BH₃⁷⁺ as a kite: a lower bound from the local energy of a combination of Slater functions

An electron moves around these fixed nuclei, with positions (x, y, z) in bohr:
  1: charge 5 at (0.026, 0, 0)
  2: charge 1 at (−1.414, 0, 0)
  3: charge 1 at (−0.934, 0.48, 0)
  4: charge 1 at (−0.934, −0.48, 0)
E is the ground-state energy. In atomic units, without the constant repulsion between the nuclei, H = −∇²/2 + V, where V is the sum over the nuclei of −(charge)/(distance from the nucleus). Write Δ for ∇².
A variational calculation with many Gaussians gives E ≈ −15.075 (computed). The task is to prove a lower bound without a basis set.

Terms that are alike share a coefficient, and are written as sums:
  Σ is over all the nuclei
  Σ_A is over nucleus 1
  Σ_B is over nucleus 2
  Σ_C is over nuclei 3 and 4
  Σ_K is over the pairs (2, 3) and (2, 4), 0.68 apart
  Σ_L is over the pair (3, 4), 0.96 apart
  Σ_M is over the pairs (1, 3) and (1, 4), 1.1 apart
  Σ_N is over the pair (1, 2), 1.4 apart
Inside a sum, a is the electron's distance from the first nucleus and b from the second. So |∇a| = 1 and Δa = 2/a, and c = ∇a·∇b is the cosine of the angle between the directions to the two nuclei. Also r² = x² + y² + z².

For a positive function P, which may have cusps but no kink across a surface, the local energy of φ = P is
  W = Hφ/φ = V − ΔP/(2P).
For any state ψ, integration by parts gives ⟨ψ|H − W|ψ⟩ = ∫|∇ψ − ψ∇φ/φ|²/2 ≥ 0, so E ≥ inf W (Barta's inequality). If P is a linear combination of fixed functions, W ≥ a given bound is one linear constraint on the coefficients for each point, so the best bound comes from linear programs, and needs no integrals. Only a few constraints are active. Adding a multiple of f to P changes W at the rate ((V − W)f − Δf/2)/P. The sum of these rates, weighted by the active constraints' Lagrange multipliers, is the rate at which the best bound starts to change, so it gives the coefficient's sign. The exception is an f that outgrows P far away, as a negative coefficient would then make P negative. Limits are for ε → 0⁺. Where W diverges, the constraint is that its leading coefficient is not negative, and the rates are those of that coefficient. The rates use the printed coefficients. Multipliers and optimized values are only computed. The multipliers add up to 1, apart from those where W diverges, and negligible ones are left out. “Proved” means that P > 0 and W ≥ the bound were verified for all configurations by interval arithmetic on boxes, with 1/r as a coordinate far away, and with each pole bounded through its coefficient. Proved bounds are rounded down, and the gaps and their percentages come from the bounds and E as printed.

Far away, W tends to −k²/2 if P falls off as exp(−kr), so the bound can only approach E if k ≤ √(−2E) ≈ 5.49. Start with equal orbitals on all the nuclei, P = Σ(exp(−4.7a)). At a nucleus, W has a pole with coefficient 4.7/P minus the charge. For one nucleus of each kind:
  nucleus 1: P ≈ 1.014, coefficient −0.365
  nucleus 2: P ≈ 1.083, coefficient 3.340
  nucleus 3: P ≈ 1.059, coefficient 3.438
A negative pole leaves W unbounded below, so this gives no bound.

Each new term comes from a scan of simple ones, with exponents and constants sized from the variational calculation. Every candidate in turn is added, with all the coefficients roughly optimized, and is set aside if that fails or makes them very large. One of the rest is picked by how close its bound comes to the computed E, with a penalty for a long formula. The other candidates shown are sampled afterwards, favouring those that gain, but leaving out any that beat it or nearly tie. Pairs of the candidates shown are tried too, though some may be skipped. A pair is kept only if it looks clearly better than those tried that include the term picked and have no tiny coefficient. The search also tries dropping a term that it added earlier. These tries are reported only when they are adopted.

Round 1. About 150 candidates are tried for a term βf, including these:
  f = Σ_C(exp(−6a)), Δf = Σ_C((36 − 12/a) exp(−6a)).
  f = Σ_A(exp(−4.7a)/(1 + a)), Δf = Σ_A((−9.4/(a(1 + a)) + 22.09/(1 + a) − 2/(a(1 + a)²) + 9.4/(1 + a)² + 2/(1 + a)³) exp(−4.7a)).
  f = Σ_M(exp(−2.35a − 2.35b)), Δf = Σ_M((−4.7/a − 4.7/b + 11.045(1 + c)) exp(−2.35a − 2.35b)).
  f = Σ_M((a + b)² exp(−2.35a − 2.35b)), Δf = Σ_M((4(a + b)/a − 4.7(a + b)²/a + 4(a + b)/b − 4.7(a + b)²/b + 4(1 + c) − 18.8(1 + c)(a + b) + 11.045(1 + c)(a + b)²) exp(−2.35a − 2.35b)). It outgrows P far away, so β ≥ 0.
With all the coefficients optimized again:
  f | best β | bound
  Σ_C(exp(−6a)) | no bound
  Σ_A(exp(−4.7a)/(1 + a)) | 0.53 | −17.3
  Σ_M(exp(−2.35a − 2.35b)) | −0.87 | −30.0
  Σ_M((a + b)² exp(−2.35a − 2.35b)) | no bound
Keep Σ_A(exp(−4.7a)/(1 + a)), so that P = Σ(exp(−4.7a)) + β Σ_A(exp(−4.7a)/(1 + a)).
With β = 0.6, E ≥ −17.4 is proved, which leaves a gap of 2.3 to the computed E.
At the optimum, the active constraints are:
  (1) (−0.4, 0, 0), 0.43 from nucleus 1: multiplier 1
  (2) (0.026 + ε, 0, 0), on nucleus 1: the coefficient of 1/ε in W, multiplier 0.29

Round 2. About 150 candidates are tried for a term γf, including these:
  f = Σ_L(exp(−0.94a − 3.76b) + exp(−3.76a − 0.94b)), Δf = Σ_L((−1.88/a − 7.52/b + 0.8836(17 + 8c)) exp(−0.94a − 3.76b) + (−7.52/a − 1.88/b + 0.8836(17 + 8c)) exp(−3.76a − 0.94b)).
  f = Σ_B(a exp(−4.7a)), Δf = Σ_B((2/a − 18.8 + 22.09a) exp(−4.7a)). It outgrows P far away, so γ ≥ 0.
  f = Σ_M(exp(−4.7a)/(0.3 + b)), Δf = Σ_M((−9.4/(a(0.3 + b)) + 22.09/(0.3 + b) − 2/(b(0.3 + b)²) + 9.4c/(0.3 + b)² + 2/(0.3 + b)³) exp(−4.7a)).
  f = Σ_M(exp(−3a − 3b)), Δf = Σ_M((−6/a − 6/b + 18 + 18c) exp(−3a − 3b)).
With all the coefficients optimized again:
  f | rates at (1), (2) | weighted sum | best γ | bound
  Σ_L(exp(−0.94a − 3.76b) + exp(−3.76a − 0.94b)) | 0.12, −0.040 | 0.11 | no gain (meaning under about 1% of what is left to gain)
  Σ_B(a exp(−4.7a)) | −0.030, −0.0052 | −0.032 | no gain
  Σ_M(exp(−4.7a)/(0.3 + b)) | 5.6, −0.30 | 5.5 | 0.78 | −15.76
  Σ_M(exp(−3a − 3b)) | 2.6, −0.10 | 2.6 | 1.7 | −15.96
Keep Σ_M(exp(−4.7a)/(0.3 + b)), so that P = Σ(exp(−4.7a)) + β Σ_A(exp(−4.7a)/(1 + a)) + γ Σ_M(exp(−4.7a)/(0.3 + b)).
With γ = 0.8 and β = 2.1, E ≥ −15.77 is proved, which leaves a gap of 0.70.
At the optimum, the active constraints are:
  (1) (0.21, 0, 0), 0.18 from nucleus 1: multiplier 0.57
  (2) (−0.48, 0, 0.32), 0.60 from nucleus 1: multiplier 0.43

Round 3. So far k = 4.7. Try other values in P = Σ(exp(−ka)) + β Σ_A(exp(−ka)/(1 + a)) + γ Σ_M(exp(−ka)/(0.3 + b)), optimizing the coefficients for each:
  k = 3.9: set aside (meaning that the optimization failed, or made a coefficient far larger)
  k = 4.3: set aside
  k = 4.7: −15.76
  k = 5.1: −16.54
  k = 5.4: −17.59
So k stays at 4.7.

Round 4. About 140 candidates are tried for a term δf, including these:
  f = Σ_N((a − b)² exp(−2.35a − 2.35b)), Δf = Σ_N((4(a − b)/a − 4.7(a − b)²/a − 4(a − b)/b − 4.7(a − b)²/b + 4(1 − c) + 11.045(1 + c)(a − b)²) exp(−2.35a − 2.35b)).
  f = Σ_L((a − b)² exp(−2.35a − 2.35b)), Δf = Σ_L((4(a − b)/a − 4.7(a − b)²/a − 4(a − b)/b − 4.7(a − b)²/b + 4(1 − c) + 11.045(1 + c)(a − b)²) exp(−2.35a − 2.35b)).
  f = Σ_L(exp(−0.94a − 3.76b) + exp(−3.76a − 0.94b)).
  f = Σ_M(a exp(−4.7b)), Δf = Σ_M((2/a − 9.4a/b + 22.09a − 9.4c) exp(−4.7b)). It outgrows P far away, so δ ≥ 0.
  f = Σ_L((a + b)² exp(−2.35a − 2.35b)), Δf = Σ_L((4(a + b)/a − 4.7(a + b)²/a + 4(a + b)/b − 4.7(a + b)²/b + 4(1 + c) − 18.8(1 + c)(a + b) + 11.045(1 + c)(a + b)²) exp(−2.35a − 2.35b)). It outgrows P far away, so δ ≥ 0.
  f = Σ_K(b exp(−4.7a)), Δf = Σ_K((2/b − 9.4b/a + 22.09b − 9.4c) exp(−4.7a)). It outgrows P far away, so δ ≥ 0.
  f = Σ_K((a + b)² exp(−2.35a − 2.35b)), Δf = Σ_K((4(a + b)/a − 4.7(a + b)²/a + 4(a + b)/b − 4.7(a + b)²/b + 4(1 + c) − 18.8(1 + c)(a + b) + 11.045(1 + c)(a + b)²) exp(−2.35a − 2.35b)). It outgrows P far away, so δ ≥ 0.
With all the coefficients optimized again:
  f | rates at (1), (2) | weighted sum | best δ | bound
  Σ_N((a − b)² exp(−2.35a − 2.35b)) | −0.069, −0.12 | −0.091 | −1.4 | −15.70
  Σ_L((a − b)² exp(−2.35a − 2.35b)) | −0.0011, −0.18 | −0.078 | −8.0 | −15.56
  Σ_L(exp(−0.94a − 3.76b) + exp(−3.76a − 0.94b)) | −0.072, 0.43 | 0.14 | 0.22 | −15.75
  Σ_M(a exp(−4.7b)) | −0.018, −0.75 | −0.33 | no gain
  Σ_L((a + b)² exp(−2.35a − 2.35b)) | −0.16, 1.4 | 0.51 | 0.34 | −15.70
  Σ_K(b exp(−4.7a)) | −0.014, 0.0083 | −0.0044 | no gain
  Σ_K((a + b)² exp(−2.35a − 2.35b)) | −0.19, 1.8 | 0.67 | 0.21 | −15.71
Keep Σ_L((a − b)² exp(−2.35a − 2.35b)), so that P = Σ(exp(−4.7a)) + β Σ_A(exp(−4.7a)/(1 + a)) + γ Σ_M(exp(−4.7a)/(0.3 + b)) + δ Σ_L((a − b)² exp(−2.35a − 2.35b)).
With δ = −8, γ = 0.4 and β = 1.5, E ≥ −15.57 is proved, which leaves a gap of 0.50.
At the optimum, the active constraints are:
  (1) (−0.13, 0, 0.23), 0.28 from nucleus 1: multiplier 0.49
  (2) (0.19, 0, 0), 0.16 from nucleus 1: multiplier 0.49
  (3) (−0.47, 0.55, 0), 0.47 from nucleus 3: multiplier 0.02

Round 5. About 140 candidates are tried for a term ηf, including these:
  f = Σ_B(a² exp(−6a)), Δf = Σ_B((6 − 36a + 36a²) exp(−6a)).
  f = Σ_A(exp(−4.7a)/(0.3 + a)), Δf = Σ_A((−9.4/(a(0.3 + a)) + 22.09/(0.3 + a) − 2/(a(0.3 + a)²) + 9.4/(0.3 + a)² + 2/(0.3 + a)³) exp(−4.7a)).
  f = x² exp(−4.7√(0.05 + r²))/(0.05 + r²), Δf = (2/(0.05 + r²) − 32.9x²/((0.05 + r²)√(0.05 + r²)) − 14x²/(0.05 + r²)² + 22.09r²x²/(0.05 + r²)² + 23.5r²x²/((0.05 + r²)²√(0.05 + r²)) + 8r²x²/(0.05 + r²)³) exp(−4.7√(0.05 + r²)).
  f = Σ_N((a − b)² exp(−2.35a − 2.35b)).
  f = x² exp(−4.7√(0.2 + r²))/(0.2 + r²), Δf = (2/(0.2 + r²) − 32.9x²/((0.2 + r²)√(0.2 + r²)) − 14x²/(0.2 + r²)² + 22.09r²x²/(0.2 + r²)² + 23.5r²x²/((0.2 + r²)²√(0.2 + r²)) + 8r²x²/(0.2 + r²)³) exp(−4.7√(0.2 + r²)).
  f = Σ_A(exp(−4.7a)), Δf = Σ_A((22.09 − 9.4/a) exp(−4.7a)).
With all the coefficients optimized again:
  f | rates at (1), (2), (3) | weighted sum | best η | bound
  Σ_B(a² exp(−6a)) | −0.0097, −0.0033, 0.012 | −0.0061 | −2.5 | −15.54
  Σ_A(exp(−4.7a)/(0.3 + a)) | −2.6, −0.93, −0.97 | −1.7 | −0.098 | −15.44
  x² exp(−4.7√(0.05 + r²))/(0.05 + r²) | −0.15, 4.2, 0.33 | 2.0 | no gain
  Σ_N((a − b)² exp(−2.35a − 2.35b)) | 0.15, −0.12, −0.15 | 0.012 | no gain
  x² exp(−4.7√(0.2 + r²))/(0.2 + r²) | −0.135, 0.127, 0.340 | 0.0029 | no gain
  Σ_A(exp(−4.7a)) | 0.21, 0.15, 0.042 | 0.18 | 5.7 | −15.38
Keep Σ_A(exp(−4.7a)), so that P = Σ(exp(−4.7a)) + β Σ_A(exp(−4.7a)/(1 + a)) + γ Σ_M(exp(−4.7a)/(0.3 + b)) + δ Σ_L((a − b)² exp(−2.35a − 2.35b)) + η Σ_A(exp(−4.7a)).
With η = 6, δ = −6.8, γ = 1.6 and β = 6.5, E ≥ −15.39 is proved, which leaves a gap of 0.32.
At the optimum, the active constraints are:
  (1) (0.17, 0, 0), 0.14 from nucleus 1: multiplier 0.56
  (2) (−0.37, 0, 0.22), 0.45 from nucleus 1: multiplier 0.36
  (3) (−0.52, 0.47, 0.21), 0.46 from nucleus 3: multiplier 0.08

Round 6. About 140 candidates are tried for a term ζf, including these:
  f = x² exp(−4.7√(0.2 + r²))/(0.2 + r²).
  f = Σ_A(exp(−15a)), Δf = Σ_A((225 − 30/a) exp(−15a)).
  f = Σ_M(ab exp(−2.35a − 2.35b)), Δf = Σ_M((2a/b + 2b/a − 4.7a(2 + c) − 4.7b(2 + c) + 2c + 11.045ab(1 + c)) exp(−2.35a − 2.35b)). It outgrows P far away, so ζ ≥ 0.
  f = x exp(−6√(0.2 + r²)), Δf = (36r²x/(0.2 + r²) + 6r²x/((0.2 + r²)√(0.2 + r²)) − 30x/√(0.2 + r²)) exp(−6√(0.2 + r²)).
  f = Σ_N((a² − b²) exp(−15a)), Δf = Σ_N((−90a + 30b²/a + 225a² − 225b² + 60bc) exp(−15a)).
With all the coefficients optimized again:
  f | rates at (1), (2), (3) | weighted sum | best ζ | bound
  x² exp(−4.7√(0.2 + r²))/(0.2 + r²) | 0.0036, 0.20, 0.11 | 0.083 | 0.56 | −15.35
  Σ_A(exp(−15a)) | −0.46, −0.049, −0.0024 | −0.28 | −0.18 | −15.33
  Σ_M(ab exp(−2.35a − 2.35b)) | −0.064, 0.12, 0.55 | 0.051 | 1.3 | −15.37
  x exp(−6√(0.2 + r²)) | 0.0085, −0.070, −0.042 | −0.024 | −15 | −15.32
  Σ_N((a² − b²) exp(−15a)) | 0.48, 0.070, 0.0021 | 0.29 | 0.096 | −15.36
Keep x exp(−6√(0.2 + r²)), so that P = Σ(exp(−4.7a)) + β Σ_A(exp(−4.7a)/(1 + a)) + γ Σ_M(exp(−4.7a)/(0.3 + b)) + δ Σ_L((a − b)² exp(−2.35a − 2.35b)) + η Σ_A(exp(−4.7a)) + ζx exp(−6√(0.2 + r²)).
With ζ = −15, η = 14, δ = −4, γ = 1.3 and β = 10.6, E ≥ −15.32 is proved, which leaves a gap of 0.25.
At the optimum, the active constraints are:
  (1) (0.03, 0, 0.17), 0.17 from nucleus 1: multiplier 0.86
  (2) (−0.57, 0.28, 0), 0.42 from nucleus 3: multiplier 0.08
  (3) (0.24, 0, 0), 0.21 from nucleus 1: multiplier 0.06

Round 7. About 140 candidates are tried for a term κf, including these:
  f = exp(−4.7√(0.2 + r²)), Δf = (22.09r²/(0.2 + r²) + 4.7r²/((0.2 + r²)√(0.2 + r²)) − 14.1/√(0.2 + r²)) exp(−4.7√(0.2 + r²)).
  f = Σ_A(exp(−15a)).
  f = exp(−6√(0.05 + r²)), Δf = (36r²/(0.05 + r²) + 6r²/((0.05 + r²)√(0.05 + r²)) − 18/√(0.05 + r²)) exp(−6√(0.05 + r²)).
  f = Σ_A(a exp(−6a)), Δf = Σ_A((2/a − 24 + 36a) exp(−6a)).
With all the coefficients optimized again:
  f | rates at (1), (2), (3) | weighted sum | best κ | bound
  exp(−4.7√(0.2 + r²)) | −0.036, 0.053, 0.0015 | −0.027 | −3.0 | −15.215
  Σ_A(exp(−15a)) | −0.27, −0.0034, −0.23 | −0.25 | −0.19 | −15.254
  exp(−6√(0.05 + r²)) | 0.072, −0.048, 0.041 | 0.061 | 0.60 | −15.270
  Σ_A(a exp(−6a)) | 0.0072, 0.0088, 0.039 | 0.0092 | 4.3 | −15.234
Keep exp(−4.7√(0.2 + r²)), so that P = Σ(exp(−4.7a)) + β Σ_A(exp(−4.7a)/(1 + a)) + γ Σ_M(exp(−4.7a)/(0.3 + b)) + δ Σ_L((a − b)² exp(−2.35a − 2.35b)) + η Σ_A(exp(−4.7a)) + ζx exp(−6√(0.2 + r²)) + κ exp(−4.7√(0.2 + r²)).
With κ = −3, ζ = −9, η = 11.3, δ = −5, γ = 1 and β = 3.3, E ≥ −15.219 is proved, which leaves a gap of 0.14.

In all, P = Σ(exp(−4.7a)) + 3.3 Σ_A(exp(−4.7a)/(1 + a)) + Σ_M(exp(−4.7a)/(0.3 + b)) − 5 Σ_L((a − b)² exp(−2.35a − 2.35b)) + 11.3 Σ_A(exp(−4.7a)) − 9x exp(−6√(0.2 + r²)) − 3 exp(−4.7√(0.2 + r²))
gives E ≥ −15.219. The gap is 0.96% of the binding energy, −E.